Fermions at fillings 1/7, 2/7 and 1/2 of the n = 1 Landau level, with dipolar repulsion

Spin-polarized fermions on the infinite plane are confined to the n = 1 Landau level, with ν particles per flux quantum. Lengths are in magnetic lengths. Parallel dipoles stand side by side in a frozen Gaussian transverse state with oscillator length 0.6. The net contact term is tuned to zero, and the rest falls as 1/r³. The pair potential is v(r) = (4/√π) ∫₀^∞ s² exp(−s²r²) ds/(1 + 0.72s²)^(3/2). The level's form factor is F = 1 − (1/2)x, with x = k². We bound ε, the least interaction energy per particle less the uniform mean field, in this projected model.

Bounds are rounded outwards: lower ones and their terms down, and upper ones (the trial states' energies) up. Gaps and percentages come from the printed numbers.

The guiding centres Rⱼ have a structure factor s = ⟨|Σⱼ exp(ik·Rⱼ)|²⟩/N ≥ 0, averaged over angles and without the mean density's peak. Write x = k² and [f] = ∫s f exp(−x/2) dx. A particle has on average aₘ = 2ν − 2(−1)ᵐ + [Lₘ] ≥ 0 partners of relative angular momentum m, with Laguerre's Lₘ(x). The statistics make aₘ = 0 for even m. With U = (1 − (1/2)x)² v̂/(4π), ε = ε₀ + [U]/2, where ε₀ = −½∫U exp(−x/2) dx = −0.220217, rounded down. Since s ≥ 0, any W ≤ U has [W] ≤ [U]. A certificate is a W whose moment the constraints bound from below. Interval arithmetic proves each inequality for all x > 0.

Those are the pair constraints. For three-fermion operators O, ⟨O†O + OO†⟩ ≥ 0 gives matrix conditions on the same unknowns. T2 is for a pair with odd m and a hole with angular momentum j about it, up to some m + j. Its diagonal is aₘ/4 + [ψ] ≥ 1, where ψ = 2(i!/(i + l)!) xˡ Lᵢ⁽ˡ⁾(x)² exp(−x/2), i = min(m, j) and l = |m − j|. T1 is for three particles, up to some total angular momentum, and starts with 3a₁ + a₃ ≥ 16 − 16/(3ν).

ν = 1/7. Use T2 for m = 3 and j = 4, with ψ = (1/2)x(4 − 6x + 2x² − (1/6)x³)² exp(−x/2).
W = 0.133L₀ + 0.043L₁ + 0.093L₂ + 0.0215L₃ + 0.006ψ = 0.2905 − 0.2935x + 0.1575x²/2 − 0.0215x³/6 + 0.006ψ ≤ U

x | 0.5 | 1 | 1.5 | 2 | 4 | 7 | 10.3 | 15
U | 0.2279 | 0.0841 | 0.0184 | 0 | 0.1921 | 0.8791 | 1.895 | 3.577
W | 0.1655 | 0.0722 | 0.0177 | −0.0062 | 0.1501 | 0.8708 | 1.844 | 2.494

So [W] = 0.329 − 0.581ν + 0.043a₁ + 0.02a₃ + 0.006(a₃/4 + [ψ] − 1), and ε ≥ −0.220217 + 0.123000 = −0.097217.

ν = 2/7.
W = 0.0842L₀ + 0.0054L₁ + 0.0752L₂ + 0.0131L₃ = 0.1779 − 0.1951x + 0.1145x²/2 − 0.0131x³/6 ≤ U

x | 0.5 | 1 | 2.2 | 4 | 8.5 | 15
U | 0.2279 | 0.0841 | 0.0025 | 0.1921 | 1.317 | 3.577
W | 0.0944 | 0.0379 | 0.0025 | 0.1738 | 1.315 | 2.764

So [W] = 0.2818 − 0.3558ν + 0.0054a₁ + 0.0131a₃, and ε ≥ −0.22022 + 0.09007 = −0.13015.

ν = 1/2. Use T2 for m = 1 and j = 2, with ψ = x(2 − x)² exp(−x/2). The optimum with pair constraints alone violates it, with a₁/4 + [ψ] = 0.700.
W = 0.085L₀ + 0.02L₁ + 0.066L₂ + 0.007L₃ + 0.032ψ = 0.178 − 0.173x + 0.087x²/2 − 0.007x³/6 + 0.032ψ ≤ U

x | 0.5 | 1 | 1.6 | 4 | 6.7 | 11.8 | 15
U | 0.2279 | 0.0841 | 0.0115 | 0.1921 | 0.7975 | 2.409 | 3.577
W | 0.1303 | 0.0667 | 0.0115 | 0.1766 | 0.7869 | 2.376 | 3.478

So [W] ≥ 0.12333 + 0.003a₃ + 0.032(a₁/4 + [ψ] − 1) + 0.004(3a₁ + a₃ − 16/3), and ε ≥ −0.22022 + 0.06166 = −0.15856.

Upper bounds come from Hartree–Fock states. Uniform occupation gives νε₀, and each density wave adds its direct energy less its exchange. Each crystal starts as named and is iterated towards self-consistency, which changes its pattern where marked.

State | ν = 1/7 | ν = 2/7 | ν = 1/2
uniform occupation | −0.03145 | −0.0629 | −0.1101
stripes | −0.06428 (period 5.4) | −0.1010 (period 4.9) | −0.1396 (period 5)
triangular Wigner crystal | −0.07478 | −0.1080 | −0.1331
triangular crystal of 2-particle bubbles | −0.06959 (relaxed to a honeycomb) | −0.0983 | −0.1402
triangular crystal of 3-particle bubbles | – | −0.0747 | −0.1366

Optimized lower bounds follow, first from the pair constraints up to a given m, and last with one group of them left out.

Constraints | ν = 1/7 | ν = 2/7 | ν = 1/2 | Time
s ≥ 0 alone | −0.22022 | −0.2203 | −0.2203 | –
m ≤ 1 | −0.22022 | −0.2203 | −0.2203 | 0.03 s
m ≤ 3 | −0.09636 | −0.1300 | −0.1638 | 0.04 s
m ≤ 5 | −0.08129 | −0.1280 | −0.1637 | 0.04 s
m ≤ 7 | −0.07803 | −0.1273 | −0.1636 | 0.05 s
m ≤ 11 | −0.07711 | −0.1269 | −0.1632 | 0.08 s
m ≤ 15 | −0.07711 | −0.1267 | −0.1628 | 0.09 s
m ≤ 19 | −0.07708 | −0.1266 | −0.1628 | 0.1 s
pairs and T1 to 15 | −0.07708 | −0.1266 | −0.1541 | 0.2 s
pairs and T2 to 4 | −0.07708 | −0.1266 | −0.1573 | 0.1 s
pairs and T2 to 10 | −0.07708 | −0.1222 | −0.1533 | 0.3 s
pairs and T1 to 15 and T2 to 16 | −0.07702 | −0.1205 | −0.1514 | 1.2 s
m ≤ 19 without the statistics' zeros | −0.07710 | −0.1275 | −0.1637 | –
m ≤ 19 without aₘ ≥ 0 | −0.12326 | −0.1395 | −0.1637 | –

With gaps relative to the best trial state's gain over uniform occupation:
At ν = 1/7, −0.07702 ≤ ε ≤ −0.07478 (5.2%); T1 and T2 close 2.6% of the gap that pairs leave.
At ν = 2/7, −0.1205 ≤ ε ≤ −0.1080 (28%); T1 and T2 close 33% of the gap that pairs leave.
At ν = 1/2, −0.1514 ≤ ε ≤ −0.1402 (37%); T1 and T2 close 50% of the gap that pairs leave.

The first amplitudes at the relaxations' optima are uncertified, and 0 means under 0.0005.

m | 1 | 3 | 5 | 7
pseudopotential Vₘ | 0.0898 | 0.0554 | 0.0186 | 0.00965
ν = 1/7: aₘ with pair constraints | 0 | 0 | 0 | 0
with T1 and T2 | 0 | 0 | 0 | 0
in the best trial state | 0 | 0.01 | 0.10 | 0.39
ν = 2/7: aₘ with pair constraints | 0 | 0 | 2.73 | 3.58
with T1 and T2 | 0.21 | 0 | 2.81 | 1.56
in the best trial state | 0.13 | 0.89 | 1.81 | 1.74
ν = 1/2: aₘ with pair constraints | 1.49 | 0 | 5.08 | 1.71
with T1 and T2 | 1.51 | 0.87 | 3.20 | 2.09
in the best trial state | 1.46 | 1.64 | 2.28 | 2.47